Bose–Bose mixture on the square–octagon lattice at filling 1 + 1

Each site of the infinite square–octagon lattice (the 4.8.8 tiling, whose squares are joined by link bonds) holds any number of bosons a and b, with n = n_a + n_b. A site has 2 square bonds and 1 link bond.
H = −Σ_square K_ij − 0.1 Σ_link K_ij + Σ u_i, with K_ij = a_i†a_j + ¼b_i†b_j + h.c. and u = (3/2)n_a(n_a − 1) + (3/2)n_b(n_b − 1) + (3/2)n_a n_b.
Bound e, the lowest energy per site at mean density ⟨n_a⟩ = 1 and ⟨n_b⟩ = 1.

Bounds and percentage ranges are rounded outwards (lower ends down, upper ends up). Gaps and other percentages come from the printed numbers.

Anderson's bound writes H as a sum of overlapping cluster Hamiltonians h, each at least its lowest level. A chemical potential handles the density: replacing u by v = u − n_a − 2n_b shifts e by −3. Each h conserves N = Σ n, so small N can be diagonalized (levels at or near the minimum are rounded down, to certified floors). For the tail of large N, h is bounded by a sum of one-site floors, since K_ij ≤ κ_i + κ_j with κ = n_a + ¼n_b, and minimizing over the composition gives u ≥ (9/8)n² − (3/2)n. Of the coefficients of n_a and n_b, the lower is used for n.
A square bond has h = −K₁₂ + (10/21)(v₁ + v₂). On |ab, ab⟩, |a², b²⟩, |ab², a⟩, |a²b, b⟩, |a²b², 0⟩ (symmetrized) it is [−10/7, 0, −1/2, −2, 0; 0, 0, −√2, −¼√2, 0; −1/2, −√2, 0, 0, −√2; −2, −¼√2, 0, 0, −¼√2; 0, 0, −√2, −¼√2, 20/7]. For N = 0…6 the lowest levels, with their (N_a, N_b), are 0, −1.476 (1, 0), −2.371 (1, 1), −2.901 (2, 1), −3.0116 (2, 2), −2.493 (3, 2), −1.384 (3, 3). For whole n the floor is (15/28)n² − (46/21)n ≥ 2n − 172/21 on each end, so h ≥ 2N − 344/21, which is at least −2.381 from N = 7 on.
A link bond has 0.1 times the h of a square bond.
So e ≥ 3 − 3.0116 + 1/2 × (−0.3012) ≥ −0.163.

Trial states bound e from above. The best Gutzwiller product of one-site states that was found has probabilities P(0), P(1), … ≈ 0.005, 0.236, 0.536, 0.200, 0.022, 0.001, <0.001, … with |⟨a⟩| = 0.93 and |⟨b⟩| = 0.51. From its unrounded amplitudes, on-site energy 2.381 and hopping −1.964 give e ≤ 0.417. Products of clusters of 2 sites, holding 1/2 of the square bonds, give 0.348.

In the table, a cluster's bonds first have equal weights within a class, each with its share of its ends. Then each u, n_a, n_b and bond gets its own weight. The chemical potential is optimized for every entry. Sectors up to the listed N (lower for a row's smaller clusters) are certified one by one, on symmetric states, which hold the lowest level by Perron–Frobenius. A star is all the bonds at one site. An asterisk means that the tail's floor is reached, so a higher N could do better. Gaps from the reweighted bounds to 0.348 are relative to T = 1.94, the size of the hopping energy in the cluster product.
clusters | sites | N ≤ | states in the largest sector | e ≥ (equal) | e ≥ (reweighted) | gap | seconds
bonds | 2, 2 | 18 | 50 | −0.163 | −0.163 | 26% | 3
pairs of adjacent bonds of one class + link bonds | 3, 2 | 11 | 300 | 0.018 | 0.034 | 16% | 2
stars | 4 | 18 | 24650 | 0.080 | 0.095* | 13% | 150
4-rings + link bonds | 4, 2 | 14 | 1900 | 0.104 | 0.104 | 13% | 5

For the 4-rings + link bonds, leaving the weights of n or of u unoptimized gives 0.104 or 0.104. With all weights free, also making equivalent sites agree on every P(n) up to n = 5 gives 0.107. Thus 0.107 ≤ e ≤ 0.348, and the Gutzwiller bound is too high by 3.5% to 16% of T.

With the hopping scaled by s, using reweighted pairs of adjacent bonds of one class + link bonds:
s | e ≥ | Gutzwiller e ≤
1/4 | 1.380 | 1.500
1/2 | 1.032 | 1.267
3/4 | 0.562 | 0.873
5/4 | −0.526 | −0.098
3/2 | −1.108 | −0.646
2 | −2.312 | −1.801
As e is concave in s, the true hopping energy at s = 1 is at least (−2.312 − 0.348)/1 = −2.66 and at most (0.348 − 1.38)/0.75 = −1.376.